The spinless Salpeter equation for a particle of mass 1 in the soft-core Coulomb potential

In the continuum in three dimensions (ħ = c = 1), H = √(p² + 1) + V(r), with V = −1.2/√(r² + 25). Bound the lowest level E for ℓ = 0, 1 and 2. Gaps are relative to the binding energy below 1.

Bounds are rounded outwards (lower ones down, upper ones up). Gaps and other percentages come from the printed numbers.

Two local substitutes for the root give lower bounds. One is Herbst's inequality, which in the sector ℓ is |p| ≥ C/r with C = 2Γ(ℓ/2 + 1)²/Γ(ℓ/2 + ½)². It's applied after √(p² + 1) ≥ s|p| + √(1 − s²) for any s in [0, 1]. The other uses that the square root is operator monotone: for any φ(r), 1 + p² ≥ M = 1 + φ′ + (2ℓ + 2)φ/r − φ², so H ≥ V + √M if M ≥ 0. From above, the root lies below each tangent (1 + p² + μ²)/(2μ), which gives a Schrödinger operator, and Ritz's method can take it exactly in momentum space. All bounds are proved in interval arithmetic. Brackets show the gap to the best bound on the other side.

For ℓ = 0, where the binding energy is about 0.136 (uncertified):
- With C = 2/π and s = 0.23, V + 0.23C/r ≥ −0.1572, with its minimum at r ≈ 2.9, and the mass adds about 0.97319, so E ≥ 0.815 (36%).
- φ = 7.07r/(100 + r²) gives M = 1 + 21.21/(100 + r²) − 64.1249r²/(100 + r²)² and E ≥ 0.8608 (2.0%), tightest at r ≈ 0 and 7.3.
- φ = 5r/(100 + r²) + 0.15r/(5 + r) gives M = 1 + 0.45/(5 + r) − 0.15r/(5 + r)² − 0.0225r²/(5 + r)² + 15/(100 + r²) − 1.5r²/((5 + r)(100 + r²)) − 35r²/(100 + r²)² and E ≥ 0.86264 (0.65%), tightest at r ≈ 3.0 and 5.8.
- The best φ solves a Klein–Gordon problem: a validated node count shows 1 + p² ≥ max(0.863504 − V, 0)², so E ≥ 0.863504 (0.018%).
- The nonrelativistic tangent μ = 1 adds 1 to the level of p²/2 + V, at most −0.1352450, so E ≤ 0.864755 (0.92%).
- The tangent μ = 1.037 adds about 1.0006601 to the level of p²/2.074 + V, at most −0.1365656, so E ≤ 0.864095 (0.43%).
- The radial function e^(−0.28r) has ⟨V⟩ ≈ −0.1700926 and ⟨p²⟩ = 0.0784, so Jensen's inequality would put its kinetic term below 1.0384604. Its momentum density, ∝ p²/(p² + 0.0784)⁴, gives about 1.0369463, so E ≤ 0.866854 (2.5%).
- Polynomials of 4, 6 and 8 terms times e^(−0.6r) give E ≤ 0.86353189, 0.86352885 and 0.86352883 (1.8 s).
So 0.863504 ≤ E ≤ 0.86352883, a gap of 0.018%. The last Ritz step gained under 0.1% of that.

For ℓ = 1, where the binding energy is about 0.0909 (uncertified):
- With C = π/2 and s = 0.29, V + 0.29C/r ≥ −0.07875, with its minimum at r ≈ 5.2, and the mass adds about 0.95703, so E ≥ 0.8782 (34%).
- φ = 0.36r/√(25 + r²) gives M = 1 + 1.8/√(25 + r²) − 0.1296r²/(25 + r²) − 0.36r²/(25 + r²)^(3/2) and E ≥ 0.9072 (2.1%), tightest at r ≈ 7.5.
- φ = 0.252r/√(25 + r²) + 0.146r/√(100 + r²) gives M = 1 + 1.26/√(25 + r²) + 0.73/√(100 + r²) − 0.063504r²/(25 + r²) − 0.073584r²/√(2500 + 125r² + r⁴) − 0.021316r²/(100 + r²) − 0.252r²/(25 + r²)^(3/2) − 0.146r²/(100 + r²)^(3/2) and E ≥ 0.909065 (0.084%), tightest at r ≈ 5.5 and 12.
- The best φ gives E ≥ 0.909125 (0.018%).
- The nonrelativistic tangent μ = 1 adds 1 to the level of p²/2 + V, at most −0.0894454, so E ≤ 0.910555 (1.6%).
- The tangent μ = 1.043 adds about 1.0008864 to the level of p²/2.086 + V, at most −0.0912153, so E ≤ 0.909672 (0.60%).
- The radial function r e^(−0.3r) has ⟨V⟩ ≈ −0.1326867 and ⟨p²⟩ = 0.09, so Jensen's inequality would put its kinetic term below 1.0440307. Its momentum density, ∝ p⁴/(p² + 0.09)⁶, gives about 1.0430652, so E ≤ 0.910379 (1.4%).
- Polynomials of 4, 6 and 8 terms times r e^(−0.5r) give E ≤ 0.90914463, 0.90914110 and 0.90914110 (2.0 s).
So 0.909125 ≤ E ≤ 0.90914110, a gap of 0.018%. The last Ritz step gained under 0.1% of that.

For ℓ = 2, where the binding energy is about 0.0599 (uncertified):
- With C = 8/π and s = 0.3, V + 0.3C/r ≥ −0.03182, with its minimum at r ≈ 8.4, and the mass adds about 0.95394, so E ≥ 0.9221 (30%).
- φ = 0.32r/√(25 + r²) gives M = 1 + 2.24/√(25 + r²) − 0.1024r²/(25 + r²) − 0.32r²/(25 + r²)^(3/2) and E ≥ 0.93921 (1.5%), tightest at r ≈ 11.
- φ = 0.239r/√(25 + r²) + 0.0931r/√(100 + r²) gives M = 1 + 1.673/√(25 + r²) + 0.6517/√(100 + r²) − 0.057121r²/(25 + r²) − 0.0445018r²/√(2500 + 125r² + r⁴) − 0.00866761r²/(100 + r²) − 0.239r²/(25 + r²)^(3/2) − 0.0931r²/(100 + r²)^(3/2) and E ≥ 0.940098 (0.055%), tightest at r ≈ 7.0 and 15.
- The best φ gives E ≥ 0.9401236 (0.012%).
- The nonrelativistic tangent μ = 1 adds 1 to the level of p²/2 + V, at most −0.05874272, so E ≤ 0.9412573 (1.9%).
- The tangent μ = 1.04 adds about 1.00076923 to the level of p²/2.08 + V, at most −0.06026267, so E ≤ 0.9405066 (0.64%).
- The radial function r² e^(−0.29r) has ⟨V⟩ ≈ −0.10016722 and ⟨p²⟩ = 0.0841, so Jensen's inequality would put its kinetic term below 1.04120123. Its momentum density, ∝ p⁶/(p² + 0.0841)⁸, gives about 1.04063984, so E ≤ 0.9404727 (0.58%).
- Polynomials of 4, 6 and 8 terms times r² e^(−0.4r) give E ≤ 0.940131492, 0.940130968 and 0.940130935 (1.9 s).
So 0.9401236 ≤ E ≤ 0.940130935, a gap of 0.012%. The last Ritz step gained 0.45% of that.

The step from ℓ = 0 to ℓ = 1 is therefore between 0.045596 and 0.045638.